A trion with unlike holes: a moment bootstrap for the energy, and which identities to add

Particles 1, 2 and 3 move with masses 2, 4 and 1 and charges 1, 1 and −1, and their centre of mass is at rest. The distances of 1 and 2 from 3 are a and b, and from each other u. Throughout, ∇² stands for Σ∇ᵢ²/mᵢ and ∇f·∇g for Σ∇ᵢf·∇ᵢg/mᵢ, summed over the moving particles. E is the ground-state energy. In units with ħ = 1, in which the Coulomb energy of unit charges at unit distance is 1,
  H = −∇²/2 + V, with V = −1/a − 1/b + 1/u.
A large variational calculation gives E ≈ −0.402591 (computed), and the continuum starts at −0.4. The task is to prove a lower bound without a basis set.

The configurations are |a − b| ≤ u ≤ a + b. The cosines of the triangle's angles at 1, 2 and 3 are c₁ = (a² + u² − b²)/(2au), c₂ = (b² + u² − a²)/(2bu) and c = (a² + b² − u²)/(2ab). The lowest state is unique and has no nodes, so it is a function of a, b and u. With Δ = ∇²,
  |∇a|² = 3/2, |∇b|² = 5/4, |∇u|² = 3/4, ∇a·∇b = c, ∇a·∇u = c₁/2, ∇b·∇u = c₂/4, Δa = 3/a, Δb = 5/(2b), Δu = 3/(2u).

Let ψ be the lowest state, ⟨X⟩ the mean of X with weight |ψ|², and g = ∇ ln ψ. For any function f, ⟨f(H − E)⟩ = 0, which after integrating by parts reads
  ⟨f|g|²/2 + f(V − E) − Δf/4⟩ = 0.
For any vector field Y, integrating by parts gives
  ⟨Y·g + div Y/2⟩ = 0,
where div(h∇v) = ∇h·∇v + hΔv. Here Y and ∇f must stay bounded near the charges, have no jumps, and grow at most like a power, so that no boundary term is left. The bootstrap keeps a few of these identities, forgets that they come from a wave function, and allows any probability distribution of the configuration and of g that satisfies them. The bound is the lowest energy of any allowed distribution. An identity that this distribution already satisfies can't improve it alone. One that it violates may not either, if other distributions tie with it. To prove a bound, add the identities with multipliers, so that f and Y become sums, and κ multiplies the virial theorem, ⟨|g|²/2 − V′/2⟩ = 0, where V′ is the derivative of V with respect to a dilation, which multiplies each term by its degree in length. Completing the square in g gives
  ⟨f(V − E) − κV′/2 − Δf/4 + div Y/2 − |Y|²/(2(f + κ))⟩ ≤ 0, provided that f ≥ 0 and f + κ ≥ 0.
So if the function in these brackets is nowhere negative with E₀ in place of E, then (E − E₀)⟨f⟩ ≥ 0, and E ≥ E₀. “Proved” means that this was verified rigorously for all configurations by Bernstein subdivision. Proved bounds are rounded down, and the gaps and their percentages come from the bounds and E as printed. Limits are for ε → 0⁺, and a vanishing probability can still add to a mean that is large there. The distributions are rounded, so they meet even the kept identities only to within about 3% of their terms.

Each round scans a list of 28 simple identities for single additions, taking each f with its matching Y. It also looks for groups, by adding all the identities up to some degree and, if they gain, dropping the least useful in turn. It sets aside additions that gain too little, are numerically doubtful, or would bring more than 8 new identities or 20 in all. Of the rest it keeps the one with the largest estimate of ln(old gap/new gap)/(n + 1), even if another has a better bound. Here n is the number of identities added, and the gap is to the computed E. Any other additions shown are picked afterwards, and only if their bounds are worse and don't nearly tie. The tests on the distributions also come afterwards, and play no part in the choice.

Start with (1), (2) and (3):
  (1) f = 1: ⟨|g|²⟩/2 − ⟨1/a⟩ − ⟨1/b⟩ + ⟨1/u⟩ − E = 0.
  (2) Y = ∇a: ⟨∇a·g⟩ + 3⟨1/a⟩/2 = 0.
  (3) Y = ∇b: ⟨∇b·g⟩ + 5⟨1/b⟩/4 = 0.
With f = 1 and Y = 0.67∇a + 0.8∇b, E ≥ −1.28 is proved, which leaves a gap of 0.88 to the computed E.
The allowed distribution with the lowest energy is about this one (computed), which no wave function has:
  probability 1 at a = 1/ε + 5, b = 5, u = 1/ε (particle 1 far away, in line on the same side of 3), with g = −0.67∇a − 0.8∇b
  probability 1.2ε at a = ε, b = 5 + ε, u = 5 (particle 1 at 3, in line on the same side of 3), with g = −0.67∇a − 0.8∇b
  probability 1.1ε at a = 5 + ε, b = ε, u = 5 (particle 2 at 3, in line on the same side of 3), with g = −0.67∇a − 0.8∇b

Round 1. Some of the candidate identities, tested on this distribution with E = −1.28:
  (4) f = u: ⟨u|g|²⟩/2 − 3⟨1/u⟩/8 + 1 − ⟨u/a⟩ − ⟨u/b⟩ − E⟨u⟩ = 0.
    Here the left side tends to +∞.
  (5) Y = u∇b: ⟨u∇b·g⟩ + 5⟨u/b⟩/4 + ⟨c₂⟩/8 = 0.
    Here the left side tends to −∞.
  (6) Y = u∇u: ⟨u∇u·g⟩ + 9/8 = 0.
    Here the left side tends to −∞.
  (7) Y = b∇a: ⟨b∇a·g⟩ + 3⟨b/a⟩/2 + ⟨c⟩/2 = 0.
    Here the left side is −9.03 + 9.00 + 0.50 ≈ 0.47.
  (8) f = a: ⟨a|g|²⟩/2 − 3⟨1/a⟩/4 − 1 − ⟨a/b⟩ + ⟨a/u⟩ − E⟨a⟩ = 0.
    Here the left side tends to +∞.
  (9) Y = a∇b: ⟨a∇b·g⟩ + 5⟨a/b⟩/4 + ⟨c⟩/2 = 0.
    Here the left side tends to −∞.
  (10) Y = a∇a: ⟨a∇a·g⟩ + 9/4 = 0.
    Here the left side tends to −∞.
  (11) Y = b∇b: ⟨b∇b·g⟩ + 15/8 = 0.
    Here the left side is −8.35 + 1.88 ≈ −6.47.
  (12) f = a²: ⟨a²|g|²⟩/2 − 9/4 − ⟨a²/b⟩ + ⟨a²/u⟩ − ⟨a⟩ − E⟨a²⟩ = 0.
    Here the left side tends to +∞.
  (13) Y = a²∇a: ⟨a²∇a·g⟩ + 3⟨a⟩ = 0.
    Here the left side tends to −∞.
  (14) Y = a²∇b: ⟨a²∇b·g⟩ + 5⟨a²/b⟩/4 + ⟨ac⟩ = 0.
    Here the left side tends to −∞.
  (15) f = b: ⟨b|g|²⟩/2 − 5⟨1/b⟩/8 − 1 − ⟨b/a⟩ + ⟨b/u⟩ − E⟨b⟩ = 0.
    Here the left side is 6.36 − 0.81 − 1.00 − 6.00 + 0 + 6.40 ≈ 4.95.
  (16) Y = u∇a: ⟨u∇a·g⟩ + 3⟨u/a⟩/2 + ⟨c₁⟩/4 = 0.
    Here the left side tends to −∞.
Adding identities to those kept so far would give (computed):
  (8), (9) and (10): no gain (meaning under about 1% of what is left to gain)
  (12), (13) and (14): no gain
  (7), (11) and (15): no gain
  (4), (5) and (16): no gain
  (4), (5), (6), (7), (8), (9) and (11): E ≥ −0.48
Keep (4), (5), (6), (7), (8), (9) and (11). Leaving one of them out would give, for example (computed):
  (4), (5), (6), (7), (8) and (9) alone: E ≥ −0.75
  (4), (5), (6), (7), (8) and (11) alone: E ≥ −0.58
With f = 1 + 0.7a + u and Y = (1.3 + 0.677b)∇a + (1.2 + 0.5a − 0.7b + 0.86u)∇b + 0.4u∇u, E ≥ −0.48 is proved, which leaves a gap of 0.077.
The allowed distribution with the lowest energy is about this one (computed), which no wave function has:
  probability 0.68 at a = 1.05, b = 3.1, u = 3.39 (97° apart as seen from 3), with g = −0.663∇a − 0.482∇b − 0.265∇u
  probability 0.32 at a = 3.97, b = 0.81, u = 3.16 (in line on the same side of 3), with g = −0.266∇a − 0.769∇b − 0.18∇u
  probability 0.58ε² at a = 1/ε², b = 1/ε² + 1/ε, u = 1/ε (both far away, in line on the same side of 3), with g = −0.967∇a + 0.29∇b
  probability 0.072ε² at a = 1/ε, b = 1/ε², u = 1/ε² + 1/ε (both far away, in line on opposite sides of 3), with g = −0.677∇a − 0.16∇b − 0.4∇u
  probability 0.043ε² at a = 1/ε², b = 1/ε, u = 1/ε² + 1/ε (both far away, in line on opposite sides of 3), with g = −0.8∇b − 0.24∇u

Round 2. Some of the candidate identities, tested on this distribution with E = −0.48:
  (16) as above.
    Here the left side is −3.61 + 3.68 + 0.15 ≈ 0.22.
  (10) as above.
    Here the left side is −2.95 + 2.25 ≈ −0.70.
  (17) Y = ∇u: ⟨∇u·g⟩ + 3⟨1/u⟩/4 = 0.
    Here the left side is −0.332 + 0.226 ≈ −0.106.
Adding identities to those kept so far would give (computed):
  (16): E ≥ −0.476
  (10): E ≥ −0.473
  (17): E ≥ −0.471
  (10) and (16): E ≥ −0.446
Keep (10) and (16). With f = 1 + 0.23a + 1.61u and Y = (1 − 0.5a + 0.49b + 0.6u)∇a + (0.92 + 0.7a − 0.5b + 0.8u)∇b + 0.4u∇u, E ≥ −0.448 is proved, which leaves a gap of 0.045.

Round 3. Some of the candidate identities:
  (18) f = au: ⟨au|g|²⟩/2 − 3⟨a/u⟩/8 − 3⟨u/a⟩/4 + ⟨a⟩ − ⟨au/b⟩ − ⟨u⟩ − ⟨c₁⟩/4 − E⟨au⟩ = 0.
  (19) Y = au∇a: ⟨au∇a·g⟩ + 9⟨u⟩/4 + ⟨ac₁⟩/4 = 0.
  (20) Y = au∇b: ⟨au∇b·g⟩ + 5⟨au/b⟩/4 + ⟨ac₂⟩/8 + ⟨uc⟩/2 = 0.
  (21) Y = b∇u: ⟨b∇u·g⟩ + 3⟨b/u⟩/4 + ⟨c₂⟩/8 = 0.
  (22) The virial theorem, from ⟨[H, G]⟩ = 0 for the generator G of dilations: ⟨|g|²⟩/2 − ⟨1/a⟩/2 − ⟨1/b⟩/2 + ⟨1/u⟩/2 = 0.
  (23) f = u²: ⟨u²|g|²⟩/2 − 9/8 − ⟨u²/a⟩ − ⟨u²/b⟩ + ⟨u⟩ − E⟨u²⟩ = 0.
  (24) Y = u²∇a: ⟨u²∇a·g⟩ + 3⟨u²/a⟩/2 + ⟨uc₁⟩/2 = 0.
  (25) Y = u²∇b: ⟨u²∇b·g⟩ + 5⟨u²/b⟩/4 + ⟨uc₂⟩/4 = 0.
Adding identities to those kept so far would give (computed):
  (18), (19) and (20): E ≥ −0.444
  (21): E ≥ −0.445
  (22): no gain
  (23), (24) and (25): no gain
  (12), (14) and (17): E ≥ −0.433
Keep (12), (14) and (17). Leaving one of them out would give, for example (computed):
  (12) and (14) alone: E ≥ −0.441
With f = 1 + 0.1a + 1.11u + 0.037a² and Y = (0.82 − 0.3a + 0.38b + 0.36u)∇a + (0.9 + 0.5a − 0.35b + 0.49u + 0.03a²)∇b + (0.39u − 0.7)∇u, E ≥ −0.434 is proved, which leaves a gap of 0.031.

Round 4. Adding identities to those kept so far would give (computed):
  (15): E ≥ −0.432
  (13), (18), (19), (23) and (24): E ≥ −0.424
  (13): no gain
  (22): E ≥ −0.433
  (23), (24) and (25): E ≥ −0.431
Keep (13), (18), (19), (23) and (24). Leaving one of them out would give, for example (computed):
  (18), (19), (23) and (24) alone: E ≥ −0.430
  (13), (18), (23) and (24) alone: E ≥ −0.431
With f = 1 + 0.034a + 0.671u + 0.1526a² − 0.09au + 0.0373u² and Y = (0.698 − 0.02a + 0.265b + 0.14u + 0.05a² − 0.076au + 0.028u²)∇a + (0.8 + 0.32a − 0.24b + 0.265u + 0.08a²)∇b + (0.39u − 0.8)∇u, E ≥ −0.425 is proved, which leaves a gap of 0.022.

With 20 identities, the gap is 2.6% of the first one.